Bottom of the lowest band, from local energies, in an orthorhombic lattice with space group Pmc2₁

A particle in the infinite continuum has H = −∇² + V, where

V = −C₁ − 0.8 C₂ + 0.8 C₃ + 1.5 C₄
C₁ = cos x
C₂ = cos y
C₃ = sin y sin z
C₄ = cos x sin y cos z

The coordinates are the phases bᵢ·r of the cell's reciprocal basis, so ∇² = ∂x² + 1.5∂y² + 2∂z², with energies in units of ħ²b₁²/2m. Reciprocal vectors G = (h, j, l) have integer entries, and |G|² = h² + 1.5j² + 2l². Bound the least energy E₀, which is measured from V's mean.

Bounds are rounded outwards (lower ones down, upper ones up). Percentages come from the printed numbers.

Term by term V ≥ −(1×1 + 0.8×1 + 0.8×1 + 1.5×1) = −4.1, and subdividing the cell proves V ≥ v = −2.88. To improve on E₀ ≥ −2.88, write H = (∇ + ∇S)†·(∇ + ∇S) + ε, with S real and periodic. Here ε = V + ∇²S − |∇S|² is the local energy of exp(−S). The first term is nonnegative and annihilates exp(−S), so min ε ≤ E₀ ≤ max ε (Barta).

Build S from C₁, C₂, C₃ and C₄. Each symmetrized wave C below has −∇²C = tC, so its coefficient in ∇Cᵢ·∇Cⱼ is that in CᵢCⱼ times (tᵢ + tⱼ − t)/2.

wave | t | size at most
C₁ | 1 | 1
C₂ | 1.5 | 1
C₃ | 3.5 | 1
C₄ | 4.5 | 1
C₅ = cos x cos y | 2.5 | 1
C₆ = sin y cos z | 3.5 | 1
C₇ = cos 2x | 4 | 1
C₈ = cos x sin y sin z | 4.5 | 1
C₉ = cos 2y | 6 | 1
C₁₀ = cos 2x sin y cos z | 7.5 | 1
C₁₁ = sin 2y sin z | 8 | 1
C₁₂ = cos 2z | 8 | 1
C₁₃ = cos x sin 2y cos z | 9 | 1
C₁₄ = cos x sin 2z | 9 | 1
C₁₅ = cos 2x cos 2y | 10 | 1
C₁₆ = cos 2x cos 2z | 12 | 1
C₁₇ = cos 2y cos 2z | 14 | 1
C₁₈ = cos x cos 2y sin 2z | 15 | 1
C₁₉ = cos 2x cos 2y cos 2z | 18 | 1

C₁² = 1/2 + (1/2) C₇, so |∇C₁|² = 1/2 − (1/2) C₇
C₁C₂ = C₅, so ∇C₁·∇C₂ = 0
C₁C₃ = C₈, so ∇C₁·∇C₃ = 0
C₁C₄ = (1/2) C₆ + (1/2) C₁₀, so ∇C₁·∇C₄ = (1/2) C₆ − (1/2) C₁₀
C₂² = 1/2 + (1/2) C₉, so |∇C₂|² = 3/4 − (3/4) C₉
C₂C₃ = (1/2) C₁₁, so ∇C₂·∇C₃ = −(3/4) C₁₁
C₂C₄ = (1/2) C₁₃, so ∇C₂·∇C₄ = −(3/4) C₁₃
C₃² = 1/4 − (1/4) C₉ − (1/4) C₁₂ + (1/4) C₁₇, so |∇C₃|² = 7/8 − (1/8) C₉ + (1/8) C₁₂ − (7/8) C₁₇
C₃C₄ = (1/4) C₁₄ − (1/4) C₁₈, so ∇C₃·∇C₄ = −(1/8) C₁₄ + (7/8) C₁₈
C₄² = 1/8 + (1/8) C₇ − (1/8) C₉ + (1/8) C₁₂ − (1/8) C₁₅ + (1/8) C₁₆ − (1/8) C₁₇ − (1/8) C₁₉, so |∇C₄|² = 9/16 + (5/16) C₇ − (3/16) C₉ + (1/16) C₁₂ + (1/16) C₁₅ − (3/16) C₁₆ + (5/16) C₁₇ + (9/16) C₁₉

For S = s₁C₁ + s₂C₂ + s₃C₃ + s₄C₄, ε has mean −0.5 s₁² − 0.75 s₂² − 0.875 s₃² − 0.5625 s₄², and its terms include C₁ times −1 − s₁, C₂ times −0.8 − 1.5 s₂, C₃ times 0.8 − 3.5 s₃ and C₄ times 1.5 − 4.5 s₄.

The coefficients −1, −8/15, 8/35 and 1/3 would make ∇²S cancel V. Tuned for a term-by-term estimate, S = −0.26 C₁ − 0.22 C₂ + 0.23 C₃ + 0.33 C₄ gives
ε = −0.17764375 − 0.74 C₁ − 0.47 C₂ − 0.005 C₃ + 0.015 C₄ + 0.0858 C₆ − 0.00023125 C₇ + 0.06333125 C₉ − 0.0858 C₁₀ − 0.0759 C₁₁ − 0.01341875 C₁₂ − 0.1089 C₁₃ + 0.018975 C₁₄ − 0.00680625 C₁₅ + 0.02041875 C₁₆ + 0.01225625 C₁₇ − 0.132825 C₁₈ − 0.06125625 C₁₉.
The waves add up to at most 1.9160 in size, so E₀ ≥ −2.094.

Tuned for the true minimum, S = −0.48 C₁ − 0.31 C₂ + 0.18 C₃ + 0.29 C₄ gives
ε = −0.26293125 − 0.52 C₁ − 0.335 C₂ + 0.17 C₃ + 0.195 C₄ + 0.1392 C₆ + 0.08891875 C₇ + 0.09189375 C₉ − 0.1392 C₁₀ − 0.0837 C₁₁ − 0.00930625 C₁₂ − 0.13485 C₁₃ + 0.01305 C₁₄ − 0.00525625 C₁₅ + 0.01576875 C₁₆ + 0.00206875 C₁₇ − 0.09135 C₁₈ − 0.04730625 C₁₉.
At (0, π/2, 3π/2), ε ≈ −1.002, and subdivision proves −1.041 ≤ ε ≤ 0.94 everywhere.

Since min ε is concave in S, it can be maximized numerically, and then proved by subdivision. The listed waves join S in order of their terms' sizes in the last ε above. The shortfall is measured from the upper end of −0.6830 ≤ E₀ ≤ −0.6829, which Ritz's method and a Schur complement give in 524 fully symmetric functions (the ground state is positive, so it has that symmetry).

waves in S | rounded coefficients of C₁, C₂, C₃, C₄ | E₀ ≥ | relative shortfall | time
C₁, C₂, C₃ and C₄ | −0.48, −0.32, 0.18, 0.30 | −1.037 | 52% | 61 ms
+ C₆, C₁₀ | −0.63, −0.34, 0.19, 0.30 | −0.906 | 33% | 0.1 s
+ C₉, C₁₃, C₁₈ | −0.61, −0.39, 0.20, 0.32 | −0.855 | 25% | 0.4 s
+ C₇, C₁₁, C₁₄, C₁₆, C₁₉ | −0.74, −0.43, 0.21, 0.27 | −0.764 | 12% | 1.8 s
+ C₅, C₈, C₁₂, C₁₅, C₁₇ | −0.74, −0.43, 0.21, 0.27 | −0.758 | 11% | 2.0 s
+ 19 more from the previous row's ε | −0.78, −0.44, 0.21, 0.30 | −0.719 | 5.3% | 0.96 s

The dual of the first row minimizes the energy over densities subject only to the uncertainty relation ⟨−∇²⟩ ≥ (1/4) ⟨C₁⟩²/⟨1/2 − (1/2) C₇⟩ and those for other mixtures of C₁, C₂, C₃ and C₄. These means are uncertified:

mean of | relaxed density | ground state
C₁ | 0.70 | 0.63
C₂ | 0.43 | 0.41
C₃ | −0.15 | −0.10
C₄ | −0.23 | −0.10
−∇² | 0.47 | 0.50

Second-order perturbation theory gives −1²×(1/2)/1 − 0.8²×(1/2)/1.5 − 0.8²×(1/4)/3.5 − 1.5²×(1/8)/4.5 ≈ −0.8215, which is provably too low, by about 20% of |E₀|.